7 repelling beads joined by 11 springs

Classical beads a to g move in a plane. Each of the springs ab, af, bc, be, cd, ce, cf, de, dg, ef, eg has the energy r²/2, and each of the 21 pairs of beads adds −ln r, r being their distance. Springs can cross. Enclose the lowest energy E₀.

Bounds are rounded outwards (lower ones down, upper ones up), the best c down, and energies in other dimensions up. Unless stated otherwise, gaps come from the printed bounds.

For any w > 0, −ln r ≥ m(w) − wr²/2 with m = (1 + ln w)/2, and equality at w = 1/r². Giving each pair a weight w leaves Σ m(w) plus a quadratic form in the positions, with the matrix Ω = L − L(w), where L is the springs' graph Laplacian and L(w) that of the weights. So Ω ⪰ 0 proves E₀ ≥ Σ m(w).

Equal weights. The degrees are 2, 3, 4, 3, 5, 3, 2, and det(λ − L) = λ(λ − 3)(λ² − 8λ + 14)(λ³ − 11λ² + 34λ − 26). Its lowest nonzero root, 1.1442, must cover the eigenvalue 7w of L(w), so w = 0.1634 (rounded down) and E₀ ≥ −8.53.

Paths. There are 11, 8, 2 pairs at graph distances D = 1, 2, 3. Try w = c/D². By Cauchy–Schwarz a pair's r² is at most D times the sum of r² along a shortest path, so it loads each spring there by c/D, shared equally among such paths. The loads, divided by c, are
eg: 1 + (5/2)/2 + 1/3 = 2.5833
be ef: 1 + (7/3)/2 + (3/4)/3 = 2.4167
ab af: 1 + (4/3)/2 + 1/3 = 2
cd: 1 + (3/2)/2 + (1/2)/3 = 1.9167
bc cf: 1 + (4/3)/2 + (1/4)/3 = 1.75
de: 1 + 1/2 + (1/2)/3 = 1.6667
ce dg: 1 + (1/2)/2 = 1.25
Loads up to 1 keep Ω ⪰ 0, so c ≈ 0.3871. The unrounded c gives m ≈ 0.0255, −0.6677, −1.0732 and E₀ ≥ −7.21. Testing Ω directly allows c = 0.4999, for −4.53.

Free weights. E is convex in the Gram matrix of the beads, so its minimum in 6 dimensions is easy to find, and its unrounded distances give the best w, here rounded down.
pairs | D | r | w | m | r in 2D
ab af | 1 | 1.415 | 0.499 | 0.1524 | 1.38–1.43
bc cf | 1 | 1.272 | 0.617 | 0.2586 | 1.11–1.40
be ef | 1 | 1.628 | 0.377 | 0.0122 | 1.50–1.81
cd | 1 | 1.519 | 0.433 | 0.0815 | 1.52
ce | 1 | 0.884 | 1.28 | 0.6234 | 0.83
de | 1 | 1.143 | 0.764 | 0.3654 | 1.13
dg | 1 | 1.069 | 0.875 | 0.4332 | 1.06
eg | 1 | 1.709 | 0.342 | −0.0365 | 1.72
ac | 2 | 2.328 | 0.184 | −0.3464 | 2.35
ae | 2 | 2.750 | 0.132 | −0.5125 | 2.80
bd df | 2 | 2.589 | 0.149 | −0.4519 | 2.61–2.63
bf | 2 | 1.259 | 0.631 | 0.2698 | 1.21
bg fg | 2 | 3.271 | 0.0934 | −0.6854 | 3.15–3.49
cg | 2 | 2.409 | 0.172 | −0.3801 | 2.40
ad | 3 | 3.778 | 0.07 | −0.8296 | 3.82
ag | 3 | 4.451 | 0.0504 | −0.9939 | 4.51
Ω has the diagonal 0.566, 0.634, 0.697, 0.56, 1.728, 0.634, 0.374, and exact elimination finds only the positive pivots 0.566, 0.190, 0.382, 0.005, 0.02, 0.001. So E₀ ≥ −2.754. Weights of 14 digits (<0.01 s) give −2.743, and with the best of 150 descents in 2D,
−2.743 ≤ E₀ ≤ −2.683.

Relative to the spring energy, which the virial theorem fixes at 10.5, the gap is 56% with equal weights, 43% with paths, 18% with the best c and 0.57% with free weights. The relaxed optimum spans 3 dimensions (numerically), with Σx² = 14.3, 0.792, 0.656 along its principal axes. The trial has Σx² = 14.7, 1.28. Of the gap, from unrounded values, 3.3% is the quadratic form Ω, and the tangents lose 96.7%, led by the rows of bc (44.3%), be (32.2%) and bg (9.6%). The best energies found in 1D (−1.790) and in 3D (−2.742) obey the same bound.